Bazley's bounds for two electrons on a sphere around a magnetic monopole

Two electrons on a sphere that is pierced evenly by two flux quanta have H = ½(π₁² + π₂²) + V, with V = 5/r along the chord r, for unit radius. For a radius of 5 bohr the energy is E/25 hartree. The π are kinetic momenta, every Landau level is kept, and there is no Zeeman term. E is the second level with total angular momentum 0, whose states are spatially symmetric.

Bounds are rounded outwards (lower ones down, upper ones up). Gaps and other percentages come from the printed numbers.

Write the state as f(r) times the free state in the lowest Landau level. On f, H = 1 + K + V, and means ⟨…⟩ have the weight r⁵ on [0, 2]. Here Krᵏ = ¼k(k + 6) rᵏ − k(k + 4) rᵏ⁻², so Kr² = −12 + 4r² and Kr⁴ = −32r² + 10r⁴. ⟨Krᵏ⟩ = 0 and ⟨r⟩ = 12/7 give ⟨r⁻¹⟩ = 3/5, ⟨r²⟩ = 3, ⟨r³⟩ = 16/3, ⟨r⁴⟩ = 48/5, ⟨r⁵⟩ = 192/11, ⟨r⁶⟩ = 32, ⟨r⁷⟩ = 768/13, ⟨r⁸⟩ = 768/7 and ⟨r⁹⟩ = 1024/5.

K has eigenfunctions f₀ = 1, f₁ = 1 − (1/3)r² and f₂ = 1 − (5/6)r² + (5/32)r⁴, at 0, 4 and 10, and ⟨f₁²⟩ = ⟨1 − (2/3)r² + (1/9)r⁴⟩ = 1 − 2 + 16/15 = 1/15 and ⟨f₂²⟩ = ⟨1 − (5/3)r² + (145/144)r⁴ − (25/96)r⁶ + (25/1024)r⁸⟩ = 1 − 5 + 29/3 − 25/3 + 75/28 = 1/84. If P projects on the first n, Schwarz's inequality gives Bazley's V ≥ P(PV⁻¹P)⁻¹P. K plus this smaller operator is an n × n matrix with all other levels untouched, so its levels are lower bounds. V⁻¹ = r/5 needs
⟨f₀|r|f₀⟩ = ⟨r⟩ = 12/7
⟨f₀|r|f₁⟩ = ⟨r − (1/3)r³⟩ = 12/7 − 16/9 = −4/63
⟨f₁|r|f₁⟩ = ⟨r − (2/3)r³ + (1/9)r⁵⟩ = 12/7 − 32/9 + 64/33 = 68/693
⟨f₀|r|f₂⟩ = ⟨r − (5/6)r³ + (5/32)r⁵⟩ = 12/7 − 40/9 + 30/11 = −2/693
⟨f₁|r|f₂⟩ = ⟨r − (7/6)r³ + (125/288)r⁵ − (5/96)r⁷⟩ = 12/7 − 56/9 + 250/33 − 40/13 = −82/9009
⟨f₂|r|f₂⟩ = ⟨r − (5/3)r³ + (145/144)r⁵ − (25/96)r⁷ + (25/1024)r⁹⟩ = 12/7 − 80/9 + 580/33 − 200/13 + 5 = 149/9009.
Normalized, V⁻¹ ≈ [[0.3429, −0.04918, −0.005290], [−0.04918, 0.2944, −0.06462], [−0.005290, −0.06462, 0.2779]], which is inverted before rounding.
For n = 2, inverting and adding K gives [[2.9883, 0.4993], [0.4993, 7.4805]], with second eigenvalue 5.2344 + √(2.2461² + 0.4993²) ≈ 7.535 < 10, so E − 1 ≥ 7.535.
For n = 3, inverting and adding K gives [[2.9971, 0.5409, 0.1828], [0.5409, 7.6774, 0.8655], [0.1828, 0.8655, 13.8038]], with second eigenvalue 7.614 < 18, so E − 1 ≥ 7.613.

From above, ⟨1/r − (1/3)r⟩ = 3/5 − 4/7 = 1/35 and ⟨1/r − (2/3)r + (1/9)r³⟩ = 3/5 − 8/7 + 16/27 = 47/945 give the Ritz matrix [[3.000, 0.553], [0.553, 7.730]], with second eigenvalue 5.365 + √(2.365² + 0.553²) ≈ 7.794. Here are the bounds on E − 1, with gaps relative to V's shift of this level, about 3.63.
n | lower | upper | gap
2 | 7.535 | 7.795 | 7.2%
3 | 7.613 | 7.633 | 0.55%
4 | 7.6226 | 7.6272 | 0.13%
8 | 7.62591 | 7.62610 | 0.0052%
16 | 7.6260709 | 7.6260778 | 0.00019%
32 | 7.62607714 | 7.62607739 | 6.9×10⁻⁶%
The last step divides the gap by 0.00019/(6.9×10⁻⁶) ≈ 28 ≈ 2^4.8, and 97% of the rest is the lower bound's, measured from the middle of the final enclosure. Even functions miss the cusp f′(0)/f(0) = 1. Inner projections and Rayleigh–Ritz on 6 powers of r, odd ones included (20 ms), give 7.62607738182 ≤ E − 1 ≤ 7.62607738204. Altogether 8.62607738182 ≤ E ≤ 8.62607738204.